Bottom of the lowest band, from local energies, in a rectangular lattice with plane group p2gg

A particle in the infinite continuum has H = −∇² + V, where

V = 1.5 C₁ − C₂
C₁ = cos x cos y
C₂ = sin x sin 2y

The coordinates are the phases bᵢ·r of the cell's reciprocal basis, so ∇² = ∂x² + 1.5∂y², with energies in units of ħ²b₁²/2m. Reciprocal vectors G = (h, j) have integer entries, and |G|² = h² + 1.5j². Bound the least energy E₀, which is measured from V's mean.

Bounds are rounded outwards (lower ones down, upper ones up). Percentages come from the printed numbers.

Term by term V ≥ −(1.5×1 + 1×1) = −2.5, and subdividing the cell proves V ≥ v = −1.57. To improve on E₀ ≥ −1.57, write H = (∇ + ∇S)†·(∇ + ∇S) + ε, with S real and periodic. Here ε = V + ∇²S − |∇S|² is the local energy of exp(−S). The first term is nonnegative and annihilates exp(−S), so min ε ≤ E₀ ≤ max ε (Barta).

Build S from C₁ and C₂. Each symmetrized wave C below has −∇²C = tC, so its coefficient in ∇Cᵢ·∇Cⱼ is that in CᵢCⱼ times (tᵢ + tⱼ − t)/2.

wave | t | size at most
C₁ | 2.5 | 1
C₂ | 7 | 1
C₃ = cos 2x | 4 | 1
C₄ = sin 2x sin y | 5.5 | 1
C₅ = cos 2y | 6 | 1
C₆ = cos 2x cos 2y | 10 | 1
C₇ = sin 2x sin 3y | 17.5 | 1
C₈ = cos 4y | 24 | 1
C₉ = cos 2x cos 4y | 28 | 1

C₁² = 1/4 + (1/4) C₃ + (1/4) C₅ + (1/4) C₆, so |∇C₁|² = 5/8 + (1/8) C₃ − (1/8) C₅ − (5/8) C₆
C₁C₂ = (1/4) C₄ + (1/4) C₇, so ∇C₁·∇C₂ = (1/2) C₄ − C₇
C₂² = 1/4 − (1/4) C₃ − (1/4) C₈ + (1/4) C₉, so |∇C₂|² = 7/4 − (5/4) C₃ + (5/4) C₈ − (7/4) C₉

For S = s₁C₁ + s₂C₂, ε has mean −0.625 s₁² − 1.75 s₂², and its terms include C₁ times 1.5 − 2.5 s₁ and C₂ times −1 − 7 s₂.

The coefficients 0.6 and −1/7 would make ∇²S cancel V. Tuned for a term-by-term estimate, S = 0.6 C₁ − 0.14 C₂ gives
ε = −0.2593 − 0.02 C₂ − 0.0205 C₃ + 0.084 C₄ + 0.045 C₅ + 0.225 C₆ − 0.168 C₇ − 0.0245 C₈ + 0.0343 C₉.
The waves add up to at most 0.6213 in size, so E₀ ≥ −0.881.

Tuned for the true minimum, S = 0.44 C₁ − 0.13 C₂ gives
ε = −0.150575 + 0.4 C₁ − 0.09 C₂ − 0.003075 C₃ + 0.0572 C₄ + 0.0242 C₅ + 0.121 C₆ − 0.1144 C₇ − 0.021125 C₈ + 0.029575 C₉.
Subdivision proves −0.465 ≤ ε ≤ 0.41 everywhere.

Since min ε is concave in S, it can be maximized numerically, and then proved by subdivision. The listed waves join S in order of their terms' sizes in the last ε above. The shortfall is measured from the upper end of −0.249485 ≤ E₀ ≤ −0.249484, which Ritz's method and a Schur complement give in 446 fully symmetric functions (the ground state is positive, so it has that symmetry).

waves in S | rounded coefficients of C₁, C₂ | E₀ ≥ | relative shortfall | time
C₁ and C₂ | 0.44, −0.13 | −0.463 | 86% | 25 ms
+ C₆, C₇ | 0.54, −0.14 | −0.347 | 39% | 62 ms
+ C₄, C₅, C₉ | 0.56, −0.13 | −0.290 | 16% | 92 ms
+ C₃, C₈ | 0.56, −0.14 | −0.282 | 13% | 62 ms
+ 9 more from the previous row's ε | 0.58, −0.14 | −0.2546 | 2.1% | 0.2 s
+ 18 more from the previous row's ε | 0.58, −0.14 | −0.24971 | 0.091% | 0.7 s

Add one wave to C₁ and C₂ and optimize again, for six of the seven others. C₄ with a rounded coefficient of 0.025 gives E₀ ≥ −0.429 (removing 16% of the shortfall), C₅ with 0.0075 gives −0.439 (11%), C₆ with 0.0091 gives −0.442 (9.8%), C₇ with −0.011 gives −0.426 (17%) and C₈ with −0.0018 gives −0.457 (2.8%). C₉ removes little or nothing.

Second-order perturbation theory gives −1.5²×(1/4)/2.5 − 1²×(1/4)/7 ≈ −0.2607, which is provably too low, by about 4.5% of |E₀|.